Casimir bounds for a Heisenberg magnet on a graph of seven sites and ten bonds

Site i has spin sᵢ and spin vector Sᵢ (ħ = 1). Enclose the lowest eigenvalue E₀ of
  (a) H = S₁·S₂ + 2S₁·S₃ + 2S₂·S₃ + S₃·S₄ + S₃·S₅ + S₄·S₆ + S₄·S₇ + 2S₅·S₆ + 2S₅·S₇ + S₆·S₇, with spin 5/2 on sites 1, 2, 4 and 5; 1/2 on sites 3, 6 and 7
  (b) H = S₁·S₂ + S₁·S₃ + S₂·S₃ + S₃·S₄ + S₃·S₅ + S₄·S₆ + S₄·S₇ + S₅·S₆ + S₅·S₇ + S₆·S₇, with all spins 1/2

(a) Giving each term its own lowest eigenvalue, E₀ ≥ −61/2. Larger blocks can do better, and the addition of angular momenta solves some of them.

If the spins of two groups of sites add up to p ≥ q, the scalar product of their spin vectors is at least −q(p + 1). Allowing stars (a site with some of its neighbours), write H as the sum of the left sides in
  (1/2)S₁·(S₂ + S₃) ≥ −(1/2)·(5/2)·4 = −5
  (1/2)S₂·(S₁ + S₃) ≥ −5
  (1/2)S₃·(S₁ + S₂) ≥ −(1/2)·(1/2)·6 = −3/2
  S₃·(S₁ + S₂ + S₄ + S₅) ≥ −(1/2)·11 = −11/2
  S₅·(S₆ + S₇) ≥ −1·(7/2) = −7/2
  S₆·(S₄ + S₅) ≥ −(1/2)·6 = −3
  S₇·(S₄ + S₅ + S₆) ≥ −(1/2)·(13/2) = −13/4
The shared terms add up: 1/2 + 1/2 = 1 for S₁·S₂; 1/2 + 1/2 + 1 = 2 for S₁·S₃, S₂·S₃; 1 + 1 = 2 for S₅·S₆, S₅·S₇. So E₀ ≥ −107/4 = −26.75.

Over all pairs of a group with total spin S, Σ Sᵢ·Sⱼ = [S(S+1) − Σ sᵢ(sᵢ+1)]/2. Allowing fully connected groups, write H as the sum of the left sides in
  S₃·(S₁ + S₂ + S₄ + S₅) ≥ −11/2
  S₆·(S₄ + S₅) ≥ −3
  S₇·(S₄ + S₅) ≥ −3
  S₁·S₂ + S₁·S₃ + S₂·S₃ ≥ (3/4 − 2·(35/4) − 3/4)/2 = −35/4
  S₅·S₆ + S₅·S₇ + S₆·S₇ ≥ (15/4 − 35/4 − 2·(3/4))/2 = −13/4
Here 1 + 1 = 2 for S₁·S₃, S₂·S₃, S₅·S₆, S₅·S₇. So E₀ ≥ −47/2 = −23.5. Allowing bipartite blocks (two groups with every bond between them) gains nothing.

For an upper bound, take the state with
  S₄ + S₅ (spin 5) and S₃ + S₆ + S₇ (spin 3/2) coupled to spin 7/2 up, with scalar product −9 and ⟨S₃ᶻ⟩ = ⟨S₆ᶻ⟩ = ⟨S₇ᶻ⟩ = −7/18, ⟨S₄ᶻ⟩ = ⟨S₅ᶻ⟩ = 7/3
  the singlet S₁·S₂ = −35/4
In a group of sites at its largest spin p, Sᵢ acts as sᵢ/p times the group's spin, and an inner bond gives sᵢsⱼ. The moments follow from a rule: if spins p and q are coupled to total spin S with Sᶻ = S, the first has the mean z component [S(S+1) + p(p+1) − q(q+1)]/(2S + 2). A bond between separate factors of the state gives ⟨Sᵢᶻ⟩⟨Sⱼᶻ⟩. This gives ⟨H⟩ = −35/4 − 3/2 − 3/2 − 3/2 − 3/2 + 2·(−3/2) + 2·(−3/2) + 1/4 = −41/2 = −20.5.

Hence −23.5 ≤ E₀ ≤ −20.5, a gap of 15% of the trial energy's depth below the spectrum's mean (at 0). Numerically (uncertified) E₀ ≈ −20.7794, so the lower bound has 91% of the slack.

(b) Term by term, E₀ ≥ −15/2.

Allowing stars, write H as the sum of the left sides in
  (1/2)S₁·(S₂ + S₃) ≥ −(1/2)·(1/2)·2 = −1/2
  (1/2)S₂·(S₁ + S₃) ≥ −1/2
  (1/2)S₃·(S₁ + S₂ + S₄ + S₅) ≥ −(1/2)·(1/2)·3 = −3/4
  (1/2)S₄·(S₃ + S₆ + S₇) ≥ −(1/2)·(1/2)·(5/2) = −5/8
  (1/2)S₅·(S₃ + S₆ + S₇) ≥ −5/8
  (1/2)S₆·(S₄ + S₅ + S₇) ≥ −5/8
  (1/2)S₇·(S₄ + S₅ + S₆) ≥ −5/8
Here 1/2 + 1/2 = 1 for S₁·S₂, S₁·S₃, S₂·S₃, S₃·S₄, S₃·S₅, S₄·S₆, S₄·S₇, S₅·S₆, S₅·S₇, S₆·S₇. So E₀ ≥ −17/4 = −4.25.

Allowing fully connected groups, write H as the sum of the left sides in
  (1/2)S₃·(S₄ + S₅) ≥ −1/2
  (1/2)S₄·(S₃ + S₆ + S₇) ≥ −5/8
  (1/2)S₅·(S₃ + S₆ + S₇) ≥ −5/8
  S₁·S₂ + S₁·S₃ + S₂·S₃ ≥ (3/4 − 3·(3/4))/2 = −3/4
  (1/2)[S₄·S₆ + S₄·S₇ + S₆·S₇] ≥ (1/2)(3/4 − 3·(3/4))/2 = −3/8
  (1/2)[S₅·S₆ + S₅·S₇ + S₆·S₇] ≥ −3/8
Here 1/2 + 1/2 = 1 for S₃·S₄, S₃·S₅, S₄·S₆, S₄·S₇, S₅·S₆, S₅·S₇, S₆·S₇. So E₀ ≥ −13/4 = −3.25. Allowing bipartite blocks gains nothing.

For an upper bound, take the state with
  S₃ + S₆ + S₇ (spin 3/2) and S₄ + S₅ (spin 1) coupled to spin 1/2 up, with scalar product −5/2 and ⟨S₃ᶻ⟩ = ⟨S₆ᶻ⟩ = ⟨S₇ᶻ⟩ = 5/18, ⟨S₄ᶻ⟩ = ⟨S₅ᶻ⟩ = −1/6
  the singlet S₁·S₂ = −3/4
This gives ⟨H⟩ = −3/4 − 5/12 − 5/12 − 5/12 − 5/12 − 5/12 − 5/12 + 1/4 = −3.

Hence −3.25 ≤ E₀ ≤ −3, a gap of 8.3% of the trial energy's depth below the spectrum's mean (at 0). Numerically E₀ ≈ −3.0000, so the lower bound has all of the slack.